Is there a complete gap above band 2 of a hexagonal lattice with space group P6₃/m?

An atom in the infinite continuum has H = −∇² + V with

V = [sin x − sin y − sin(x − y)] sin z − 0.8 [sin(2x − y) − sin(x − 2y) − sin(x + y)] sin z.

The coordinates are the phases bᵢ·r of the cell's reciprocal basis, so ∇² = ∂x² + ∂x∂y + ∂y² + 0.5∂z², with energies in units of ħ²b₁²/2m. Reciprocal vectors G = (h, j, l) have integer entries, and |G|² = h² + hj + j² + 0.5l². Bound Δ = min E₃(k) − max E₂(k), over the whole Brillouin zone of the primitive cell.

Bounds are rounded outwards (lower ones down, upper ones up), and squared distances are rounded up. Percentages and bounds on Δ come from the printed numbers, unless marked “before rounding” or “by slope”.

Term by term V ≥ −(1×3 + 0.8×3) = −5.4, and subdividing the cell proves V ≥ v = −2.6. Treated as separate oscillators (uncertified), the wells give Δ ≈ 0.67.

well at (in units of π) | per primitive cell | V | curvatures κ | quanta √(2κ) | lowest level
(4/3, 2/3, 1/2) | 2 | −2.60 | 1.30, 1.30, 1.30 | 1.61, 1.61, 1.61 | −0.19
(0.83, 0.63, 1/2) | 6 | −2.50 | 0.938, 1.25, 4.54 | 1.37, 1.58, 3.01 | 0.48

Symmetry and time reversal leave 1/12 of the zone, a polyhedron with corners Γ = (0, 0, 0), A = (0, 0, 1/2), K′ = (2/3, −1/3, 0), K = (1/3, 1/3, 0), H′ = (2/3, −1/3, 1/2) and H = (1/3, 1/3, 1/2), where |k|² ≤ 11/24. Plane waves up to a cutoff give upper bounds. On the rest H(k) ≥ d(G) = (|G| − |k|max)² − 2.6. If every d exceeds 0.4, subtracting Σ V|G⟩⟨G|V/(d − 0.4) over them (Schur) gives a lower matrix, whose levels below 0.4 are lower bounds at every k. Where a coarse search puts the edges, the two matrices give:

G² up to | waves | least d | E₂ at Γ | E₃ at K′
2 | 23 | (√3 − 0.677)² − 2.6 ≈ −1.5 | ≤ −0.264, no lower bound | ≤ 0.241, no lower bound
4.5 | 73 | (√5 − 0.677)² − 2.6 ≈ −0.2 | ≤ −0.509, no lower bound | ≤ 0.056, no lower bound
7.5 | 157 | (√8 − 0.677)² − 2.6 ≈ 2.0 | [−0.564, −0.549] | [−0.001, 0.022]
11.5 | 273 | (√12 − 0.677)² − 2.6 ≈ 5.2 | [−0.5546, −0.5525] | [0.0117, 0.0165]
16 | 443 | (√16.5 − 0.677)² − 2.6 ≈ 8.9 | [−0.55343, −0.55331] | [0.01377, 0.01401]

With 443 waves, the symmetry points and corners show that Δ ≤ 0.015 + 0.554 = 0.569:

k | levels for V = 0 | lower bands, roughly | E₂ | E₃
Γ | 0, 1/2 (×2) | −0.67 | [−0.554, −0.553] | [0.277, 0.278]
A | 1/8 (×2), 9/8 (×14) | −0.62 | [−0.619, −0.618] | [0.304, 0.305]
M = (1/2, 0, 0) | 1/4 (×2), 3/4 (×6) | −0.61 | [−0.576, −0.575] | [0.045, 0.047]
K′ | 1/3 (×3) | −0.59 | [−0.590, −0.589] | [0.013, 0.015]
L = (1/2, 0, 1/2) | 3/8 (×4) | −0.59 | [−0.592, −0.590] | [0.095, 0.097]
H′ | 11/24 (×6) | −0.59 | [−0.588, −0.587] | [0.108, 0.109]

In between, use that H(k) − |k|² is affine in k. Cut the domain into eight cells and freeze the two lowest states of each centre. Their top Ritz value is at least E₂ and convex in k, so the corners prove E₂ ≤ −0.414:

corners (worst 6 cells) | top Ritz value there
Γ, A, H′, H | −0.414, −0.544, −0.421, −0.421
Γ, K′, K, (1/6, 1/6, 1/4) | −0.437, −0.426, −0.472, −0.530
(1/6, 1/6, 1/4), K′, (1/3, −1/6, 1/4), H | −0.532, −0.432, −0.532, −0.447
Γ, K′, (1/3, −1/6, 1/4), (1/6, 1/6, 1/4) | −0.469, −0.448, −0.557, −0.512
(1/6, 1/6, 1/4), K′, K, (1/2, 0, 1/4) | −0.501, −0.453, −0.499, −0.564
(1/3, −1/6, 1/4), (1/2, 0, 1/4), H′, H | −0.518, −0.563, −0.507, −0.470

For E₃, cut the domain afresh, and in each cell add to the lower matrix a large multiple of the projector on the centre's two lowest states. That has rank two, so the least eigenvalue μ is still at most E₃. For any point c, μ − |k − c|² is concave in k, so its least value at the corners bounds the whole cell. With rounded entries this gives E₃ ≥ −0.117:

corners (worst 6 cells) | μ there | c | squared distance to c | least difference
Γ, K′, H′, H | 0.146, −0.023, 0.056, 0.024 | (0.5, −0.03, 0.22) | 0.261, 0.094, 0.109, 0.139 | −0.117
Γ, A, H′, H | 0.166, 0.254, 0.005, 0.013 | (0.41, −0.01, 0.41) | 0.249, 0.169, 0.092, 0.102 | −0.089
Γ, (1/3, −1/6, 0), K, (1/6, 1/6, 1/4) | 0.230, 0.096, −0.045, 0.121 | (0.33, 0.22, 0) | 0.230, 0.149, 0.014, 0.070 | −0.059
(1/6, 1/6, 1/4), K′, (1/2, 0, 0), (1/2, 0, 1/4) | 0.085, −0.025, 0.042, 0.051 | (0.51, −0.18, 0.08) | 0.134, 0.028, 0.034, 0.046 | −0.053
(1/3, −1/6, 0), K′, (1/2, 0, 0), (1/6, 1/6, 1/4) | 0.100, −0.025, 0.031, 0.097 | (0.53, −0.19, 0.07) | 0.038, 0.023, 0.034, 0.146 | −0.049
(1/3, −1/6, 0), (1/2, 0, 0), K, (1/6, 1/6, 1/4) | 0.091, 0.027, −0.021, 0.112 | (0.33, 0.2, 0) | 0.134, 0.035, 0.019, 0.065 | −0.043

Conversely, E₂ ≥ −0.55343 at Γ and E₃ ≤ 0.01401 at K′, so Δ ≤ 0.56744. The slack is the distance to that, as a share of its size. Now bisect the worst cell repeatedly, each half keeping its parent's bound if that is better. Here the corner values and distances aren't rounded. For comparison, the last column uses only that √(E + 2.6) has slope at most 1 in k, with at least as many cells.

cells | max E₂ ≤ | min E₃ ≥ | Δ ≥ | slack | time | Δ ≥, by slope
3 + 3 | −0.364 | −0.130 | 0.234 | 59% | 0.6 s | −1.923
8 + 8 | −0.414 | −0.115 | 0.299 | 47% | 2.1 s | −1.678
40 + 40 | −0.515 | −0.007 | 0.508 | 10% | 9.5 s | −0.679
200 + 200 | −0.5473 | 0.0137 | 0.5610 | 1.1% | 44 s | −0.218
800 + 200 | −0.55319 | 0.01375 | 0.56694 | 0.088% | 71 s | 0.100

So 0.56694 ≤ Δ ≤ 0.56744, and the gap is complete. Before rounding, the cutoff's uncertainty in the two levels behind the upper bound makes up 69% of this interval. The cells that could still hold the edges are too spread out to locate them. The oscillator estimate is about 1.2 times the gap.

The same proof at other depths gives:

V scaled by | max E₂ | min E₃ | Δ
0.25 | [0.407, 0.415] | [0.312, 0.317] | [−0.103, −0.090]
0.5 | [0.139, 0.144] | [0.262, 0.264] | [0.118, 0.125]
0.75 | [−0.187, −0.183] | [0.165, 0.166] | [0.348, 0.353]
1 | [−0.55343, −0.55319] | [0.01375, 0.01401] | [0.56694, 0.56744]

The gap opens between 0.25 and 0.5 times this depth.